Can HeH₃⁴⁺ as a fork hold together at any size?

Nucleus 1 (charge 2) is at (0,0,0); nuclei 2,3 (charge 1) are at height z = a, 0.5a from the z axis, at azimuths 0° and 180°; nucleus 4 (charge 1) is at (0,0,−a). They are held fixed. An electron in ℝ³, at distances r₁, …, r₄ from them, has H = −½Δ − 2/r₁ − 1/r₂ − 1/r₃ − 1/r₄ in atomic units. Does its ground energy E(a), plus the nuclear repulsion, ever fall below He⁺'s −2? If the charges are multiplied by t, below which t* does some size fall under the scaled atom's −2t²?

Bounds are rounded outwards (lower ones down, upper ones up), with coefficients of −1/a² rounded up and sizes after "up to" rounded down. The gap comes from the printed bounds.

The point group C₂v makes the sites within {2,3} equivalent. The repulsion is u/a with u = 3/1 + 4/1.12 + 2/2.06, which with exact distances is between 7.54 and 7.55. So HeH₃⁴⁺ can be bound only where B = a(−2 − E) exceeds u.

Large a. For any vector field F, ‖∇ψ + Fψ‖² ≥ 0 shows that E is above the least value of W = potential + ½div F − ½F². Take F radial, of size Z(1 − r²/(0.5a)²), within 0.5a of each nucleus Z, and zero elsewhere. There the other charges Z′, at distances xa, attract by at most Φ/a + Gr/a², with Φ = Σ Z′/x and G = Σ Z′/(x(x − 0.5)). So W ≥ −Z²/2 − Φ/a − Gr/a² + (Z²r²/2 − 2Zr)/(0.5a)². Minimizing over r leaves −Z²/2 − Φ/a − (2 + 0.25G/Z)²/(0.5a²). Outside, W is harmonic, and it jumps up on leaving a sphere, so it is no lower. With exact distances and Φ and G rounded up, E is above the least of these:
site 1: Φ = 1/1 + 2/1.12 ≈ 2.79 and G = 1/(1×0.5) + 2/(1.12×0.618) ≈ 4.9, giving −2 − 2.79/a − 13.7/a²;
site 2: Φ = 1/1 + 2/1.12 + 1/2.06 ≈ 3.28 and G = 1/(1×0.5) + 2/(1.12×0.618) + 1/(2.06×1.56) ≈ 5.21, giving −0.5 − 3.28/a − 21.9/a²;
site 4: Φ = 2/1 + 2/2.06 ≈ 2.98 and G = 2/(1×0.5) + 2/(2.06×1.56) ≈ 4.63, giving −0.5 − 2.98/a − 20/a².

Small a. E rises with a (Lieb–Simon) from the united atom's −12.5, so B ≤ u up to a = 7.54/10.5 ≥ 0.71. Birman–Schwinger floors carry that on. They keep 2 shells of Sturmians a site, and overstate the attraction by giving all later shells the next one's strength, 1/3:
E(0.71) ≥ −5.91 covers a ≤ 7.54/3.91, so up to 1.9.
E(1.9) ≥ −4.52 covers a ≤ 7.54/2.52, so up to 2.9.
From 2.9 on, the large-a formula gives B ≤ 7.52 ≤ 7.54. So no size of this HeH₃⁴⁺ is bound. With 1 shell the steps only get to 1.8. It takes 2 steps with 2 shells (20 ms) and 2 steps with 3 shells (30 ms).

Charges times t, at size a/t, have t² times the energy and t³ times the repulsion, so t* = sup B/u. (Below it the cluster beats one atom and bare nuclei, though it may still break up in other ways.) The floors below use 13 shells, or where starred Neumann bracketing with a sphere around each nucleus. Between rows E rises, and a²E lies above its chord, being a minimum of functions linear in a. That gives a ceiling on B throughout the stretch from the row before. The last column, from Gaussians, is uncertified.
a | E ≥ | B ≤ | B ≤, throughout | B ≈
0.25 | −9.028 | 1.76 | 2.26 | 1.76
0.5 | −6.817 | 2.41 | 2.41 | 2.41
0.75 | −5.570 | 2.68 | 2.68 | 2.68
1 | −4.785 | 2.79 | 2.79 | 2.78
1.25 | −4.257 | 2.83 | 2.84 | 2.82
1.5 | −3.886 | 2.83 | 2.85 | 2.82
2 | −3.414 | 2.83 | 2.91 | 2.81
2.5 | −3.136 | 2.84 | 2.90 | 2.80
3 | −2.955 | 2.87 | 2.90 | 2.79
4 | −2.739 | 2.96 | 3.07 | 2.79
5 | −2.619 | 3.10 | 3.16 | 2.79
6 | −2.548 | 3.29 | 3.32 | 2.79
7.5 | −2.490 | 3.68 | 3.72 | 2.79
10 | −2.392* | 3.92 | 4.18 | 2.79
Beyond 10, the large-a formula gives B ≤ 4.16. At a = 1.25 a Sturmian trial function has E ≤ −4.245, so B reaches 2.8. The ceiling 4.18 comes from 7.5 ≤ a ≤ 10, where B is really about 2.79, so most of the slack there is in the floors. So 2.8/7.55 ≤ t* ≤ 4.18/7.54, or t* is in [0.370, 0.555], a gap of 50% of the lower end.